Three strictly correlated electrons in a dot of 15 squares

In the continuous plane, the density ρ is constant on unit squares, listed with their lowest corners: A (1,0) 0.15, B (4,0) 0.1, C (5,0) 0.2, D (0,1) 0.1, E (1,1) 0.2, F (2,1) 0.35, G (3,1) 0.3, H (4,1) 0.1, J (5,1) 0.2, K (0,2) 0.1, L (1,2) 0.2, M (2,2) 0.4, P (3,2) 0.3, Q (4,2) 0.1, R (5,2) 0.2. Pairs at distance d repel with w = 1/d. V is the least mean repulsion of any plan, a joint distribution of the 3 positions with density ρ.

Bounds on V are rounded outwards (lower ones down, upper ones up). Gaps come from the printed numbers.

With ∫rρ = (9.55, 5.35) and ∫r²ρ = 49.10, the mean d² of a pair is at most (49.10 − 119.83/3) ≈ 9.16, which would need a fixed centre of mass. As w is falling and convex in d², V ≥ 0.991.

A plan on cell centres becomes a continuous one, with the same distances, when all particles slide together across their cells. This one gives V ≤ 1.269:
probability | cells | d² | repulsion, rounded
0.1 | AHM | 10, 5, 5 | 0.316 + 0.447 + 0.447 = 1.210
0.05 | AJM | 17, 5, 10 | 0.243 + 0.447 + 0.316 = 1.006
0.1 | BEP | 10, 5, 5 | 0.316 + 0.447 + 0.447 = 1.210
0.2 | CFP | 10, 8, 2 | 0.316 + 0.354 + 0.707 = 1.377
0.1 | DGM | 9, 5, 2 | 0.333 + 0.447 + 0.707 = 1.487
0.1 | EJM | 16, 2, 10 | 0.250 + 0.707 + 0.316 = 1.273
0.05 | FJL | 9, 2, 17 | 0.333 + 0.707 + 0.243 = 1.283
0.1 | FKQ | 5, 5, 16 | 0.447 + 0.447 + 0.250 = 1.144
0.15 | GLR | 5, 5, 16 | 0.447 + 0.447 + 0.250 = 1.144
0.05 | GMR | 2, 5, 9 | 0.707 + 0.447 + 0.333 = 1.487

For a lower bound, take any plan and round each coordinate up or down at random, independently and without bias, to a mesh of spacing h. That adds a variance of h²/6 on average, so if w″ ≤ κ the repulsion rises by at most κh²/6 for each pair and axis, or κh² in all. Lowering 1/d to (3c² − d²)/(2c³) for d < c makes κ = 2/c³. Whatever the plan, each cell's weight goes equally to its corners, giving node occupations m. So for any potential u on the nodes, the rounded plan costs at least the mesh bound, Σmu + min(repulsion − Σu), minimized over all their configurations. For h = 1 and c = 2.6, with an optimal u rounded:
y = 0, x = 1, 2, 4, 5, 6: m = 0.0375, 0.0375, 0.025, 0.075, 0.05; u = 0.094, 0.173, 0.201, 0.13, 0
y = 1, x = 0, 1, 2, 3, 4, 5, 6: m = 0.025, 0.1125, 0.175, 0.1625, 0.125, 0.15, 0.1; u = 0.031, 0.178, 0.342, 0.415, 0.369, 0.223, 0.058
y = 2, x = 0, 1, 2, 3, 4, 5, 6: m = 0.05, 0.15, 0.2875, 0.3375, 0.2, 0.15, 0.1; u = 0.055, 0.212, 0.378, 0.46, 0.405, 0.259, 0.082
y = 3, x = 0, 1, 2, 3, 4, 5, 6: m = 0.025, 0.075, 0.15, 0.175, 0.1, 0.075, 0.05; u = 0.009, 0.146, 0.284, 0.345, 0.303, 0.185, 0.036
Rounded down, Σmu is 0.8449 and the minimum is 0.2105, with particles at (2, 1), (5, 2) and (2, 3).

Finer meshes, with upper bounds from sliding plans across cells of side h (the best of which stands for V in gap/V), give
h | nodes | c | mesh bound | κh², rounded up | V ≥ | V ≤ | gap/V | time
1 | 26 | 2.6 | 1.055 | 0.114 | 0.941 | 1.269 | 28% | 0.02 s
1/2 | 81 | 2.2 | 1.128 | 0.047 | 1.081 | 1.190 | 9.3% | 0.08 s
1/3 | 166 | 2.1 | 1.144 | 0.024 | 1.120 | 1.180 | 5.1% | 0.5 s
1/4 | 281 | 2 | 1.154 | 0.016 | 1.138 | 1.176 | 3.2% | 3 s

Averages over the finest plan (uncertified):
one electron in | the others' centre | nearest neighbour
A, around (1.5, 0.5) | (3.4, 2.1) | 2.3
B, around (4.5, 0.5) | (2.7, 2.2) | 2.5
C, around (5.5, 0.5) | (2.7, 2.0) | 2.8
D, around (0.5, 1.5) | (3.7, 1.8) | 2.3
E, around (1.5, 1.5) | (4.3, 1.6) | 2.0
F, around (2.5, 1.5) | (3.5, 2.1) | 2.0
G, around (3.5, 1.5) | (3.1, 2.1) | 1.9
H, around (4.5, 1.5) | (1.7, 1.7) | 2.1
J, around (5.5, 1.5) | (2.2, 1.9) | 2.7
K, around (0.5, 2.5) | (3.6, 1.9) | 2.4
L, around (1.5, 2.5) | (4.3, 1.8) | 2.0
M, around (2.5, 2.5) | (3.3, 1.3) | 2.0
P, around (3.5, 2.5) | (3.4, 1.2) | 1.9
Q, around (4.5, 2.5) | (2.0, 1.8) | 2.1
R, around (5.5, 2.5) | (2.5, 1.9) | 2.6